Temple and Schur bounds for Fe₂Mn₂ as a butterfly

Sites 1, 2 are Fe³⁺ (s = 5/2); sites 3, 4 are Mn²⁺ (s = 5/2). H = Σ J Sᵢ·Sⱼ over 5 bonds (model values, cm⁻¹):
J = 24 on 2–4
J = 20 on 1–3, 1–4
J = 16 on 2–3
J = 8 on 1–2
Bound E(S), the lowest energy of total spin S, and find the ground state's spin.

Bounds are rounded outwards (lower ones down, upper ones up), and the squared elements w and the terms of Schur's sum are rounded up. Errors and differences come from the printed numbers.

With S(…) summing spins, H is H₀ = 8 S₁·S₂ + 20 S(1,2)·S(3,4) plus V = −4 S₂·S₃ + 4 S₂·S₄. If S(1,2) and S(3,4) have spins a and b, H₀ has Kambe's levels ε = −6 a(a+1) − 10 b(b+1) + 10 S(S+1) − 70. Piece by piece,
  −4 S₂·S₃ ≥ −4×(5/2)×(5/2) = −25
  4 S₂·S₄ ≥ −4×(5/2)×(5/2 + 1) = −35
So V ≥ −25 − 35 = −60.

By Weyl, a sector's nth level is at least its nth ε − 60; ρ is this bound for n = 2. Its first Kambe state has ⟨H⟩ = η ≥ E, where each bond of V adds J × projection factors × the dot product of the groups it joins. V's squared elements w to other states follow from 6j symbols, and only nonzero ones are listed. Temple gives E ≥ η − Σw/(ρ − η) if η < ρ. The Schur complement gives E ≥ L if L < ρ and Σ w/(ε − 60 − L) ≤ η − L.

S = 0, 6 multiplets: (a, b) = (5, 5) at ε = −550, (4, 4) at −390, (3, 3) at −262, (2, 2) at −166, …
  η = −550 − 4×(1/2)×(1/2)×(−30) + 4×(1/2)×(1/2)×(−30) = −550, and ρ = −450.
  To (4, 4) at −390: w = (−4 − 4)²×275/144 < 122.23
  Temple: E ≥ −550 − 122.23/100 ≥ −551.223.
  Schur: L = −551.208 works, as 122.23/101.208 ≤ 1.20772 ≤ 1.208.

S = 1, 15 multiplets: (a, b) = (5, 5) at ε = −530, (4, 5) at −470, (5, 4) at −430, (4, 4) at −370, …
  η = −530 − 4×(1/2)×(1/2)×(−29) + 4×(1/2)×(1/2)×(−29) = −530, and ρ = −530.
  To (5, 4) at −430: w = (−4 − 4)²×3/8 = 24
  To (4, 4) at −370: w = (−4 − 4)²×11/6 < 117.34
  Temple fails, as η ≥ ρ.
  Schur: L = −531.729 works, as 24/41.729 + 117.34/101.729 ≤ 0.57514 + 1.15346 = 1.7286 ≤ 1.729.

S = 2, 21 multiplets: (a, b) = (5, 5) at ε = −490, (4, 5) at −430, (5, 4) at −390, (3, 5) at −382, …
  η = −490 − 4×(1/2)×(1/2)×(−27) + 4×(1/2)×(1/2)×(−27) = −490, and ρ = −490.
  To (5, 4) at −390: w = (−4 − 4)²×13/12 < 69.34
  To (4, 4) at −330: w = (−4 − 4)²×91/54 < 107.9
  Temple fails, as η ≥ ρ.
  Schur: L = −492.676 works, as 69.34/42.676 + 107.9/102.676 ≤ 1.6249 + 1.0509 = 2.6758 ≤ 2.676.

Diagonalization certifies −550.76701 ≤ E(0) ≤ −550.76700. Errors from that upper end, relative to η − E ≈ −550 + 550.767 = 0.767, with Schur and Ritz keeping the lowest Kambe states exactly:
  Weyl: ≥ −610 (7723%)
  Temple: ≥ −551.223 (59%)
  1 state: ≥ −551.208 (57%), ≤ −550 (100%)
  2 states: ≥ −550.7688 (0.23%), ≤ −550.7602 (0.89%)
  3 states: ≥ −550.76702 (<0.01%), ≤ −550.76695 (<0.01%)

For other spins Weyl gives E(3) ≥ −490 from (5, 5), E(4) ≥ −410 from (5, 5), E(5) ≥ −310 from (5, 5), and no less for the rest. So S = 0 is lowest, by between −531.729 + 550.767 = 19.038 and −530 + 550.76701 = 20.76701 cm⁻¹.